Four protons and four neutrons in the 0g9/2 shell with an attraction in J = 9 pairs alone: bounds on the lowest I = 0, T = 0 level

Four protons and four neutrons occupy one j = 9/2 orbit, a finite basis of 20 states. In MeV,
H = −n₉,
where n_J counts the pairs of angular momentum J = 0, …, 9 (isospin 1 for even J, 0 for odd). The lowest level thus has as many J = 9 pairs as its quantum numbers permit. Bound E, the lowest of the 16 levels with total spin I = 0 and isospin T = 0.

Bounds are rounded outwards (lower ones down, upper ones up), and the certificate's collected terms down. Gaps and percentages come from the printed numbers.

⟨H⟩ depends only on the mean n_J ≥ 0, so minimizing it under any conditions that every state obeys bounds E from below. There are 8·7/2 = 28 pairs, so E ≥ 28·(−1) = −28. Written as a sum over pairs, T² fixes Y = n₀ + n₂ + n₄ + n₆ + n₈ at T(T + 1)/2 + 3·8·6/8 = 18. Likewise I² fixes X = 2 n₁ + 6 n₂ + 12 n₃ + 20 n₄ + 30 n₅ + 42 n₆ + 56 n₇ + 72 n₈ + 90 n₉ at I(I + 1) + 8·6·j(j + 1) = 1188. These sum rules give −10.00, at n₂ = 36/7, n₄ = 90/7 and n₉ = 10.

The square of the rank-k multipole operator (k = 2, …, 9) can't be negative. Recoupled into pairs, it is G_k = 8 + 2 Σ R_k(J) n_J ≥ 0, with R_k(J) = −10(−1)^J{9/2 9/2 J; 9/2 9/2 k} (a 6j symbol). The isovector one (k ≥ 1) is G′_k = 24 + 2 (Σ_(J even) − 3 Σ_(J odd)) R_k(J) n_J ≥ 0. The SO(5) quasi-spin Casimir gives n₀ = [(8 − v)(18 − v)/4 + t(t + 1)]/10 at seniority v and reduced isospin t. State counting allows (v, t) = (0, 0), (4, 2), (4, 0), (6, 1) and (8, 0), with n₀ = 18/5, 2, 7/5, 4/5 and 0, so n₀ ≤ 18/5.

Of these 18 inequalities the minimum violates four. Each step imposes the violated one that raises the bound most. Only the closest runners-up are named, and bounds come from the unrounded minima.
1. G′₁ = 24 − (198 n₀ − 570 n₁ + 174 n₂ − 450 n₃ + 118 n₄ − 234 n₅ + 30 n₆ + 78 n₇ − 90 n₈ + 486 n₉)/99 is −49.5 there. Imposing G′₁ ≥ 0 gives E ≥ −6.53, at n₀ = 39/4, n₁ = 153/44, n₈ = 33/4 and n₉ = 287/44. In its place, G₉ (which was −0.85) would give −9.88, G₈ (which was −5.0) would give no gain and G′₂ (which was −1.6) would give no gain.
2. G₃ = 8 − (6006 n₀ + 4550 n₁ + 2093 n₂ − 555 n₃ − 2429 n₄ − 2709 n₅ − 1120 n₆ + 1568 n₇ + 2940 n₈ − 1764 n₉)/3003 is −21.0 there. Imposing G₃ ≥ 0 gains nothing, but moves the minimum to n₁ = 153/44, n₂ = 204/31, n₄ ≈ 5.15, n₈ ≈ 6.27 and n₉ = 287/44.
3. G′₂ = 24 + (66 n₀ − 174 n₁ + 43 n₂ − 69 n₃ + n₄ + 57 n₅ − 32 n₆ + 96 n₇ − 12 n₈ − 108 n₉)/33 is −9.23 there. Imposing G′₂ ≥ 0 gives E ≥ −6.25, at n₁ ≈ 1.33, n₂ ≈ 8.36, n₃ ≈ 2.42, n₄ ≈ 2.89, n₈ ≈ 6.75 and n₉ ≈ 6.25. In its place, G₈ (which was −2.1) would give no gain.
Now all 18 hold. For a certificate, subtract the conditions with rounded multipliers, collect terms, and give all 28 pairs the lowest coefficient:
H ≥ H − 0.08221 G′₁ − 0.0175 G₃ − 0.02981 G′₂ − 0.4175 (Y − 18) + 0.002494 (X − 1188)
≥ 1.7236 − 0.2777 n₀ − 0.2847 n₁ − 0.2847 n₂ − 0.2847 n₃ − 0.2847 n₄ − 0.1868 n₅ − 0.2655 n₆ + 0.1268 n₇ − 0.2847 n₈ − 0.2847 n₉
≥ 1.7236 − 28·0.2847 ≥ −6.25.
Leaving out one group at a time, the linear program falls to −9.31 without the G′_k and to −6.33 without the odd-rank G_k, and can spare seniority or the even-rank G_k.

Trial states in this sector bound E from above. The one of seniority 0, with n_J ≈ 3.60, 0.55, 1.64, 1.27, 2.95, 2.00, 4.25, 2.73, 5.56, 3.45, gives E ≤ −3.45. One of greatest G₂, with n_J ≈ 2.02, 1.16, 3.52, 1.58, 4.89, 1.12, 1.57, 1.10, 6.01, 5.04, gives E ≤ −5.04. The best I = 0, T = 0 vector in 2,592 determinants (0.4 s), with n_J ≈ 1.79, 1.12, 3.53, 1.62, 5.32, 1.16, 1.33, 1.04, 6.04, 5.06, gives E ≤ −5.060. The best vector's excess of 1.190 MeV over −6.25 comes from the certificate's terms (multiplier times value in the unrounded state), led by 0.4115·1.04 for n₇ (36%), 0.08221·3.86 for G′₁ (27%), 0.02981·8.02 for G′₂ (20%), 0.0979·1.16 for n₅ (10%) and 0.0175·2.94 for G₃ (4%).

For O of the form a†a†a† (T1) or a†a†a (T2), the three-body terms of O†O + OO† ≥ 0 cancel, which leaves 49 matrix conditions on the n_J, of size ≤ 10. Step 3 violates 29, above all T2 at rank 9/2 and isospin 1/2. That one implies 162 n₀ − 34 n₁ − 19 n₂ − 20 n₃ + 43 n₄ + 47 n₅ − 16 n₆ + 72 n₇ − n₈ − 12 n₉ ≥ 0, where step 3 has −210, and this cut alone gives −6.25. With all 49, a minimum (uncertified) has n_J ≈ 1.77, 1.19, 3.82, 1.62, 5.15, 1.16, 0.99, 0.89, 6.27, 5.14.
conditions | E ≥ | gap | time
sum rules | −10.00 | 308% | <1 ms
linear program | −6.25 | 74% | 3 ms
+ T1 | −5.94 | 55% | 30 ms
+ T2 | −5.143 | 5.2% | 90 ms
Gaps to the upper bound are shares of the 1.605 MeV of binding below −3.455, the mean energy of all T = 0 states. So −5.143 ≤ E ≤ −5.060 MeV, with the lower bound from the T2 row, whose own certificate isn't printed.

Nearby spins have these numbers of levels, two lower bounds and upper bound.
I | levels | linear program | + T1, T2 | E ≤
0 | 16 | −6.25 | −5.15 | −5.06
1 | 14 | −6.26 | −5.14 | −3.91
2 | 41 | −6.27 | −5.16 | −5.06
3 | 39 | −6.28 | −5.17 | −4.74
4 | 62 | −6.30 | −5.18 | −5.06
5 | 54 | −6.33 | −5.19 | −4.76
6 | 72 | −6.36 | −5.21 | −5.06
7 | 60 | −6.39 | −5.23 | −4.82
A further trial vector, of unrestricted spin, puts the lowest T = 0 level at or below −6.00. Run on all 24 possible spins, listed or not, the linear program excludes none. Adding T1 and T2 proves that I = 24, the least bound among the rest being −5.90 at I = 22.